Closed-form bounds for 2,3-naphthoquinodimethane in the Hubbard model

The molecule is C₁₂H₁₀, with the SMILES C=C1C=C2C=CC=CC2=CC1=C. Its 12 carbons, numbered in that order, have one π orbital each, and the 13 bonds are 1–2–…–12, 2–11 and 4–9. The Hamiltonian is H = −t Σ hᵢⱼ + U Σ nᵢ↑nᵢ↓, where hᵢⱼ = Σσ (c†ᵢσ cⱼσ + h.c.) hops along a bond. Here t = 1 and U = 2.4, so energies are in units of t.

We bracket E₀, the lowest energy of this finite lattice model with 12 π electrons, from the bond graph and its spectrum. Working figures are rounded, while bounds come from interval arithmetic.

Bounds are rounded outwards (lower ones down, upper ones up), and working figures to the nearest. Gaps and percentages come from the printed bounds.

The graph is bipartite, with the six atoms 1, 3, 5, 7, 9 and 11 on one sublattice and six on the other, so by Lieb's theorem the ground state has spin 0. Its adjacency matrix A has no zero eigenvalues, and the eigenvalues are ±x, where y = x² solves y⁶ − 13y⁵ + 60y⁴ − 123y³ + 113y² − 38y + 1 = 0. So x = 2.37002, 1.84349, 1.37002, 1.16937, 0.84349 and 0.16937. Dropping the repulsion gives E₀ ≥ −2Σx ≥ −15.532.

Langer and Mattis's bound splits H − 7.2 by spin, into two copies of Tσ + 0.6Σsᵢ(nᵢσ − ½), where Tσ is one spin's hopping and sᵢ = 2nᵢ,−σ − 1 = ±1 is conserved. With s the diagonal matrix of those signs, each is at least −½tr√(A² + 0.36 − 0.6(As + sA)). Changing sign on one sublattice reverses only the last term, so by concavity it can be dropped:
E₀ ≥ 7.2 − tr√(A² + 0.36) ≈ 7.2 − 2(2.4448 + 1.9387 + 1.4956 + 1.3143 + 1.0351 + 0.6234) = −10.5038, and the certified bound is E₀ ≥ −10.504.

Counting closed walks avoids the eigenvalues. From tr A² = 26, Jensen's inequality gives E₀ ≥ 7.2 − 12√(13/6 + 0.36) ≥ −11.875. The graph has 13 bonds, 18 two-bond paths, 23 three-bond paths, four three-armed stars and two 6-cycles, so tr A⁴ = 2×13 + 4×18 = 98 and tr A⁶ = 2×13 + 12×18 + 6×23 + 12×4 + 12×2 = 452. The Gauss rule with these moments of y = x² has nodes at the roots of 125y² − 719y + 537, 0.88217 and 4.86983, with weights 8.13458 and 3.86542. It can only overestimate √(y + 0.36), whose fourth derivative is negative, so E₀ ≥ −10.706, which recovers 85% of the 1.371 that Jensen lost.

For upper bounds, let the two spins fill the negative levels of −A with opposite staggered potentials ±Δ. At Δ = 0.6, with ω = √(x² + Δ²), each eigenvalue ±x contributes −x²/ω to the hopping energy and Δ/ω to the total staggered moment.

x | eigenvalues | ω | x²/ω | Δ/ω
2.37002 | 2 | 2.445 | 2.297 | 0.245
1.84349 | 2 | 1.939 | 1.753 | 0.309
1.37002 | 2 | 1.496 | 1.255 | 0.401
1.16937 | 2 | 1.314 | 1.041 | 0.457
0.84349 | 2 | 1.035 | 0.687 | 0.580
0.16937 | 2 | 0.623 | 0.046 | 0.963

The hopping energy is −14.158, and the moment per atom is m = 0.4925. Each atom's double occupancy is (1 − mᵢ²)/4, and uneven moments only lower the total, so this spin-density wave's repulsion is at most 7.2(1 − m²) ≈ 5.454, and E₀ ≤ −8.704. A self-consistent unrestricted determinant reaches −8.821, with |n↑ − n↓| = 0.75 (1, 12), 0.52 (3, 10), 0.40 (5, 8), 0.36 (6, 7), 0.35 (2, 11) and 0.29 (4, 9) on the atoms in brackets.

The free determinant Φ can also be mixed with Σ(nᵢ↑ − ½)(nᵢ↓ − ½)Φ. Φ's bond orders pᵢⱼ = (sign A)ᵢⱼ are 0.752 (1–2), 0.515 (2–3), 0.376 (2–11), 0.656 (3–4), 0.515 (4–5), 0.446 (4–9), 0.752 (5–6) and 0.564 (6–7) up to symmetry. Before rounding, they have Σp⁴ = 2.2708 over all pairs and Σp³ = 3.1321 over bonds. By Wick's theorem the new state has norm² v = (12 + 2×2.2708)/16 = 1.0339, and lies (15.5315 + 2×3.1321)/(4v) = 5.2703 above Φ. This two-state mixture has about −8.3315 + 2.63515 − √(2.63515² + 5.76v), and gives E₀ ≤ −9.287.

With the two-state mixture, −10.504 ≤ E₀ ≤ −9.287, a gap of 13% of that state's binding energy from separate atoms. Redoing the closed-form constructions at other U, with Δ retuned (to 0, the free determinant, for U ≤ 1), gives:

U | E₀ ≥ | ≤ spin-density wave | ≤ two-state mixture | gap to the best of these
0.5 | −14.172 | −14.031 | −14.080 | 0.65%
1 | −13.028 | −12.531 | −12.720 | 2.4%
2 | −11.142 | −9.682 | −10.224 | 9.0%
4 | −8.454 | −5.941 | −5.742 | 42%
8 | −5.480 | −3.171 | 2.554 | 73%
16 | −3.082 | −1.614 | 18.624 | 91%